4-state Potts chain, with J₁, J₂, J₃ and J₄

Each site of an infinite chain has a colour s, which is a, b, c or d. The energy is the sum over i of w = J₁δ(sᵢ₋₁, sᵢ) + J₂δ(sᵢ₋₂, sᵢ) + J₃δ(sᵢ₋₃, sᵢ) + J₄δ(sᵢ₋₄, sᵢ). Bound the least energy per site, E₀, over all sequences, for (J₁, J₂, J₃, J₄) = (5, −5, −3, 5), (1, 2, 1, 2) and (1, 2, −2, −2).

The colours are equivalent, so after each step they are renamed in order of first appearance in the state. A sequence is a walk v → v′ on 15 states, the last four symbols, and w(x) is the cost of appending x. For any function u, u(v′) − u(v) telescopes, so E₀ ≥ min [w + u(v′) − u(v)] over all steps. Any cycle's mean cost is an upper bound, and the best u reaches the minimum mean cycle.

For (5, −5, −3, 5), no step is cheaper than appending b to abba, so E₀ ≥ −5 − 3 = −8. Howard's policy iteration chooses one step p from each state, at first the cheapest. It keeps the best cycle, reroutes the states that miss it, and solves u(v) = w − (cycle mean) + u(v′) along p. The next round takes the steps of least w + u(v′). The table gives each round's p, after rerouting, and its u.

v | w(a) | w(b) | w(c) | w(d) | p₁ | u₁ | p₂ | u₂ | p₃ | u₃ | p₄ | u₄
aaaa | 2 | 0 | 0 | 0 | b | −8 | b | 12 | b | 4 | b | 4
aaab | −3 | 5 | 0 | 0 | a | −8 | c | 9 | a | 1/2 | a | 1/2
aaba | 7 | −5 | 0 | 0 | b | −5 | c | 3 | b | 0 | b | 0
aabb | 2 | 0 | 0 | 0 | b | −11 | c | 1 | c | −1 | c | −1
aabc | 2 | −5 | 5 | 0 | b | −10 | c | 6 | b | −3/2 | b | −3/2
abaa | 5 | −3 | 0 | 0 | b | −16 | b | −2 | b | −4 | b | −4
abab | 0 | 2 | 0 | 0 | a | 0 | b | 3 | b | 3/2 | b | 3/2
abac | 0 | −3 | 5 | 0 | b | −13 | b | 0 | b | −1 | b | −1
abba | 10 | −8 | 0 | 0 | b | −13 | b | −2 | b | −9/2 | b | −9/2
abbb | 5 | −3 | 0 | 0 | b | −11 | b | 12 | b | 9/2 | c | 4
abbc | 5 | −8 | 5 | 0 | b | −13 | b | −2 | b | −9/2 | b | −9/2
abca | 10 | −3 | −5 | 0 | c | −10 | b | 0 | c | −3/2 | c | −3/2
abcb | 5 | 2 | −5 | 0 | c | −5 | b | 3 | c | 0 | c | 0
abcc | 5 | −3 | 0 | 0 | b | −16 | b | −2 | b | −4 | b | −4
abcd | 5 | −3 | −5 | 5 | c | −10 | b | 0 | b | −1 | c | −3/2

Gaps are relative to the full range of the energy per site, from the minimum to the maximum mean cycle, 19/2.
Round 1: repeating (ab) gives E₀ ≤ 0. The worst step, abab → abaa, gives E₀ ≥ 2 − 16 = −14, a gap of 147%.
Round 2: repeating (abc) gives E₀ ≤ −3. The worst step, aaab → aaba, gives E₀ ≥ −3 + 3 − 9 = −9, a gap of 63%.
Round 3: repeating (aababbab) gives E₀ ≤ −7/2. A worst step, abbb → aaab, gives E₀ ≥ 1/2 − 9/2 = −4, a gap of 5.3%.
Round 4: repeating (aababbab) gives E₀ ≤ −7/2. Take u = u₄. Then no excess Δ = w + u(v′) − u(v) + 7/2 is negative:

v | u | Δ(a) | Δ(b) | Δ(c) | Δ(d)
aaaa | 4 | 11/2 | 0 | 0 | 0
aaab | 1/2 | 0 | 7 | 3/2 | 3/2
aaba | 0 | 13/2 | 0 | 5/2 | 5/2
aabb | −1 | 2 | 17/2 | 0 | 0
aabc | −3/2 | 11/2 | 0 | 6 | 7/2
abaa | −4 | 33/2 | 0 | 3 | 3
abab | 3/2 | 7/2 | 0 | 1 | 1
abac | −1 | 9/2 | 0 | 11/2 | 3
abba | −9/2 | 17 | 0 | 13/2 | 13/2
abbb | 4 | 5 | 1/2 | 0 | 0
abbc | −9/2 | 23/2 | 0 | 12 | 13/2
abca | −3/2 | 11 | 1/2 | 0 | 7/2
abcb | 0 | 15/2 | 3/2 | 0 | 5/2
abcc | −4 | 8 | 0 | 23/2 | 3
abcd | −3/2 | 17/2 | 1/2 | 0 | 6

Δ vanishes along abab → abaa → abba → aaba → abab, which repeats (aababbab), so E₀ = (J₁ + 2J₂ + 3J₃)/4 = −7/2. No other cycle ties. Now vary J₃ alone. As E₀ is concave, certificates at the crossings and limits (not shown) prove the whole table.

a ground state | E₀ | range
(abc) | J₃ | J₃ ≤ −5
(aababbab) | (3J₃ − 5)/4 | −5 ≤ J₃ ≤ −5/2
(ababcacabcbc) | (J₃ − 10)/4 | −5/2 ≤ J₃ ≤ 0
(ababcdcd) | −5/2 | J₃ ≥ 0

For (1, 2, 1, 2), no step is cheaper than appending b to aaaa, so E₀ ≥ 0.

v | w(a) | w(b) | w(c) | w(d) | p₁ | u₁ | p₂ | u₂ | p₃ | u₃
aaaa | 6 | 0 | 0 | 0 | b | −1 | b | −2/3 | b | −1/2
aaab | 5 | 1 | 0 | 0 | c | −1/2 | c | −1/3 | c | −1/4
aaba | 4 | 2 | 0 | 0 | c | −1/2 | c | −1/3 | c | −1/4
aabb | 3 | 3 | 0 | 0 | c | −1 | c | −2/3 | c | −1/2
aabc | 3 | 2 | 1 | 0 | d | 0 | c | 0 | d | 0
abaa | 5 | 1 | 0 | 0 | c | −1 | c | −2/3 | c | −1/2
abab | 4 | 2 | 0 | 0 | c | −1/2 | c | −1/3 | c | −1/4
abac | 4 | 1 | 1 | 0 | d | 0 | c | 0 | d | 0
abba | 3 | 3 | 0 | 0 | c | −1/2 | c | −1/3 | c | −1/4
abbb | 2 | 4 | 0 | 0 | c | −1 | c | −2/3 | c | −1/2
abbc | 2 | 3 | 1 | 0 | d | −1/2 | d | −1/3 | d | −1/4
abca | 3 | 1 | 2 | 0 | d | 0 | d | −1/3 | d | 0
abcb | 2 | 2 | 2 | 0 | d | −1/2 | d | −1/3 | d | −1/4
abcc | 2 | 1 | 3 | 0 | d | −1 | d | −2/3 | d | −1/2
abcd | 2 | 1 | 2 | 1 | b | 1/2 | d | 0 | d | 1/4

Gaps are relative to the full range, 23/4.
Round 1: repeating (abcadcbd) gives E₀ ≤ 1/2. The worst step, abcd → abcc, gives E₀ ≥ 1 − 1 − 1/2 = −1/2, a gap of 17%.
Round 2: repeating (aabccd) gives E₀ ≤ 1/3. A worst step, aabc → abcd, gives E₀ ≥ 0, a gap of 5.8%.
Round 3: repeating (aabcddabccdabbcd) gives E₀ ≤ 1/4. Take u = u₃. Then no excess Δ = w + u(v′) − u(v) − 1/4 is negative:

v | u | Δ(a) | Δ(b) | Δ(c) | Δ(d)
aaaa | −1/2 | 23/4 | 0 | 0 | 0
aaab | −1/4 | 19/4 | 1/2 | 0 | 0
aaba | −1/4 | 7/2 | 7/4 | 0 | 0
aabb | −1/2 | 3 | 11/4 | 0 | 0
aabc | 0 | 11/4 | 3/2 | 1/4 | 0
abaa | −1/2 | 19/4 | 1 | 0 | 0
abab | −1/4 | 15/4 | 3/2 | 0 | 0
abac | 0 | 7/2 | 3/4 | 1/4 | 0
abba | −1/4 | 5/2 | 11/4 | 0 | 0
abbb | −1/2 | 2 | 15/4 | 0 | 0
abbc | −1/4 | 2 | 11/4 | 1/2 | 0
abca | 0 | 9/4 | 3/4 | 3/2 | 0
abcb | −1/4 | 2 | 3/2 | 7/4 | 0
abcc | −1/2 | 2 | 1 | 11/4 | 0
abcd | 1/4 | 7/4 | 1/2 | 5/4 | 0

Δ vanishes along abcd → abcc → abbc → aabc → abcd, which repeats (aabcddabccdabbcd), so E₀ = J₁/4 = 1/4. No other cycle ties. Now vary J₂ alone.

a ground state | E₀ | range
(ab) | 2 + J₂ | J₂ ≤ −4
(ababcdcd) | J₂/2 | −4 ≤ J₂ ≤ 0
(abacdcbabdcd) | J₂/3 | 0 ≤ J₂ ≤ 3/4
(aabcddabccdabbcd) | 1/4 | J₂ ≥ 3/4

For (1, 2, −2, −2), no step is cheaper than appending a to aabb, so E₀ ≥ −2 − 2 = −4.

v | w(a) | w(b) | w(c) | w(d) | p₁ | u₁ | p₂ | u₂
aaaa | −1 | 0 | 0 | 0 | b | 9/2 | b | 9/2
aaab | −2 | 1 | 0 | 0 | a | 2 | a | 2
aaba | −3 | 2 | 0 | 0 | a | 3/2 | a | 3/2
aabb | −4 | 3 | 0 | 0 | a | 0 | a | 0
aabc | −4 | 2 | 1 | 0 | a | 2 | a | 2
abaa | 1 | −2 | 0 | 0 | b | 2 | b | 2
abab | 0 | −1 | 0 | 0 | b | 7/2 | b | 7/2
abac | 0 | −2 | 1 | 0 | b | 4 | b | 4
abba | −1 | 0 | 0 | 0 | a | 3/2 | a | 3/2
abbb | −2 | 1 | 0 | 0 | a | 5/2 | a | 5/2
abbc | −2 | 0 | 1 | 0 | c | 7/2 | a | 5/2
abca | −1 | −2 | 2 | 0 | a | 7/2 | a | 7/2
abcb | −2 | −1 | 2 | 0 | a | 9/2 | b | 7/2
abcc | −2 | −2 | 3 | 0 | b | 2 | b | 2
abcd | −2 | −2 | 2 | 1 | b | 4 | b | 4

Gaps are relative to the full range, 23/6.
Round 1: repeating (aabb) gives E₀ ≤ −5/2. A worst step, abbc → aabc, gives E₀ ≥ −2 + 2 − 7/2 = −7/2, a gap of 26%.
Round 2: repeating (aabb) gives E₀ ≤ −5/2. Take u = u₂. Then no excess Δ = w + u(v′) − u(v) + 5/2 is negative:

v | u | Δ(a) | Δ(b) | Δ(c) | Δ(d)
aaaa | 9/2 | 3/2 | 0 | 0 | 0
aaab | 2 | 0 | 3/2 | 5/2 | 5/2
aaba | 3/2 | 0 | 13/2 | 5 | 5
aabb | 0 | 0 | 8 | 5 | 5
aabc | 2 | 0 | 6 | 7/2 | 9/2
abaa | 2 | 4 | 0 | 3 | 3
abab | 7/2 | 5/2 | 0 | 3 | 3
abac | 4 | 2 | 0 | 3/2 | 5/2
abba | 3/2 | 0 | 5/2 | 3 | 3
abbb | 5/2 | 0 | 11/2 | 2 | 2
abbc | 5/2 | 0 | 3/2 | 1 | 2
abca | 7/2 | 0 | 1/2 | 9/2 | 3
abcb | 7/2 | 1 | 0 | 9/2 | 3
abcc | 2 | 1 | 0 | 6 | 3
abcd | 4 | 1/2 | 0 | 4 | 3/2

Δ vanishes along abba → aabb → abba, which repeats (aabb), so E₀ = (J₁ + J₃ + 2J₄)/2 = −5/2. No other cycle ties. Now vary J₃ alone.

a ground state | E₀ | range
(abc) | J₃ | J₃ ≤ −3
(aabb) | (J₃ − 3)/2 | −3 ≤ J₃ ≤ −1
(abcd) | −2 | J₃ ≥ −1